Bounds on BeLiH⁶⁺ (line with spacings R and 2R, R = 1 bohr) carried over from other molecules

Two electrons move in the continuum around fixed nuclei: Be, Li and H lie on a line in that order, with spacings R and 2R, where R = 1. In atomic units Ĥ = h₁ + h₂ + 1/r₁₂, with h = −∇²/2 − 4/r_Be − 3/r_Li − 1/r_H. Energies omit the nuclear repulsion, 12/1 + 3/2 + 4/3 ≈ 14.833. The point group is C∞v, of whose rotations about the z axis only multiples of 45° are used to sort the states. How well do certified results for other charges and sizes bound the energy E of its lowest singlet and triplet, with no new integral?

Bounds are rounded outwards (lower ones down, upper ones up), with L/κ and its weighted sum rounded down and the cost of missing charge up. Percentages come from the printed numbers.

Let another molecule have the certified lower bound L, and fit on some of these centres when enlarged κ times. Scaling gives κT − ΣZ/r + 1/r₁₂ ≥ L/κ with its charges Z, where T is the kinetic energy. From a library of solved molecules of comparable charge and size, a linear program picks some, with weights w that use no more repulsion than Ĥ has (Σw ≤ 1), and leave a share t = 1 − Σwκ ≥ 0 of T. If charges totalling z are missing once w is rounded down, they and tT are bounded like a hydrogenic atom, which costs z²/t for singlets and 5z²/(8t) for triplets. Then E is at least Σ wL/κ less that cost. Each row names a molecule, its charges and the centres that it is put on, and κ is the first two centres' distance here over that in the molecule (rounded up if irrational).

singlets of diatomics | L | κ | Z at Be | Z at Li | Z at H | L/κ | w
Li₂⁴⁺ (3, 3) on Be, Li | −13.512 | 1/1.25 = 0.8 | 3 | 3 | 0 | −16.890 | 0.25
Be₂⁶⁺ (4, 4) on Be, Li | −23.854 | 1/1 = 1 | 4 | 4 | 0 | −23.854 | 0.25
Be₂⁶⁺ (4, 4) on Be, H | −18.805 | 3/2.5 = 1.2 | 4 | 0 | 4 | −15.671 | 0.25
B₂⁸⁺ (5, 5) on Be, Li | −34.558 | 1/1 = 1 | 5 | 5 | 0 | −34.558 | 0.25
weighted sum |  | 1 | 4 | 3 | 1 | −22.7433 | 1

No charge is missing, so E ≥ −22.7433.

singlets of up to three centres | L | κ | Z at Be | Z at Li | Z at H | L/κ | w
LiHeH⁴⁺ (3, 2, 1) on Be, Li, H | −11.323 | 1/1.25 = 0.8 | 3 | 2 | 1 | −14.154 | 0.5
BeHe₂⁶⁺ (4, 2, 2) on Be, Li, H | −19.172 | 1/1 = 1 | 4 | 2 | 2 | −19.172 | 0.193
BeLiHe⁷⁺ (4, 3, 2) on Be, Li, H | −23.901 | 1/0.8 = 1.25 | 4 | 3 | 2 | −19.121 | 0.056
CB⁹⁺ (6, 5) on Be, Li | −51.191 | 1/0.6 = 5/3 | 6 | 5 | 0 | −30.715 | 0.056
C₂¹⁰⁺ (6, 6) on Be, Li | −50.861 | 1/0.8 = 1.25 | 6 | 6 | 0 | −40.689 | 0.193
weighted sum |  | 11971/12000 | 3.99 | 2.992 | 0.998 | −21.4210 | 0.998

With z = 0.01 + 0.008 + 0.002 and t = 29/12000, E ≥ −21.4210 − 0.1656 = −21.5866. From above, the library's best singlet trial function for this shape, that of LiHeH⁴⁺ (3, 2, 1) on Be, Li, H, with κ = 0.8, has T ≤ 6.875, 1/r₁₂ ≤ 1.401 and Σ1/r ≥ 4.925 at Be, 2.121 at Li and 0.576 at H, so E ≤ 6.875/0.8² + (1.401 − 4·4.925 − 3·2.121 − 0.576)/0.8 ≤ −20.805.

triplets of diatomics | L | κ | Z at Be | Z at Li | Z at H | L/κ | w
BeLi⁵⁺ (4, 3) on Be, Li | −17.246 | 1/1.25 = 0.8 | 4 | 3 | 0 | −21.558 | 0.238
BeLi⁵⁺ (4, 3) on Li, H | −14.909 | 2/2.5 = 0.8 | 0 | 4 | 3 | −18.637 | 0.1
Be₂⁶⁺ (4, 4) on Be, Li | −22.842 | 1/1 = 1 | 4 | 4 | 0 | −22.842 | 0.343
BLi⁶⁺ (5, 3) on Be, H | −19.815 | 3/2.5 = 1.2 | 5 | 0 | 3 | −16.513 | 0.232
C₂¹⁰⁺ (6, 6) on Be, Li | −49.728 | 1/0.8 = 1.25 | 6 | 6 | 0 | −39.783 | 0.084
weighted sum |  | 0.9968 | 3.988 | 2.99 | 0.996 | −22.0021 | 0.997

With z = 0.012 + 0.01 + 0.004 and t = 0.0032, E ≥ −22.0021 − 0.1321 = −22.1342.

triplets of up to three centres | L | κ | Z at Be | Z at Li | Z at H | L/κ | w
BeHe₂⁶⁺ (4, 2, 2) on Be, Li, H | −16.109 | 1/1 = 1 | 4 | 2 | 2 | −16.109 | 0.5
Be₂⁶⁺ (4, 4) on Be, Li | −22.842 | 1/1 = 1 | 4 | 4 | 0 | −22.842 | 0.5
weighted sum |  | 1 | 4 | 3 | 1 | −19.4755 | 1

No charge is missing, so E ≥ −19.4755. From above, the library's best triplet trial function for this shape, that of BLiH⁷⁺ (5, 3, 1) on Be, Li, H, with κ = 1.25, has T ≤ 19.560, 1/r₁₂ ≤ 1.216 and Σ1/r ≥ 6.414 at Be, 4.590 at Li and 1.029 at H, so E ≤ 19.560/1.25² + (1.216 − 4·6.414 − 3·4.590 − 1.029)/1.25 ≤ −18.872.

Solving this system directly shows the losses. In brackets is each bound's distance from the direct upper bound, relative to the ionization energy (the ion's ground energy, from a separate trial function, less this level's upper bound: −11.507 + 20.917 = 9.410 for ¹Σ⁺, −11.507 + 19.026 = 7.519 for ³Σ⁺):

spin | direct enclosure | direct, without electron repulsion | carried lower bounds | carried upper bound
singlet | [−20.9176017, −20.9175556] | −23.016 (22%) | −22.7433 (19%), −21.5866 (7.1%) | −20.805 (1.2%)
triplet | [−19.0269537, −19.0269161] | −20.031 (13%) | −22.1342 (41%), −19.4755 (6.0%) | −18.872 (2.1%)

The carried bounds alone put the triplet at least 1.3295 above the singlet.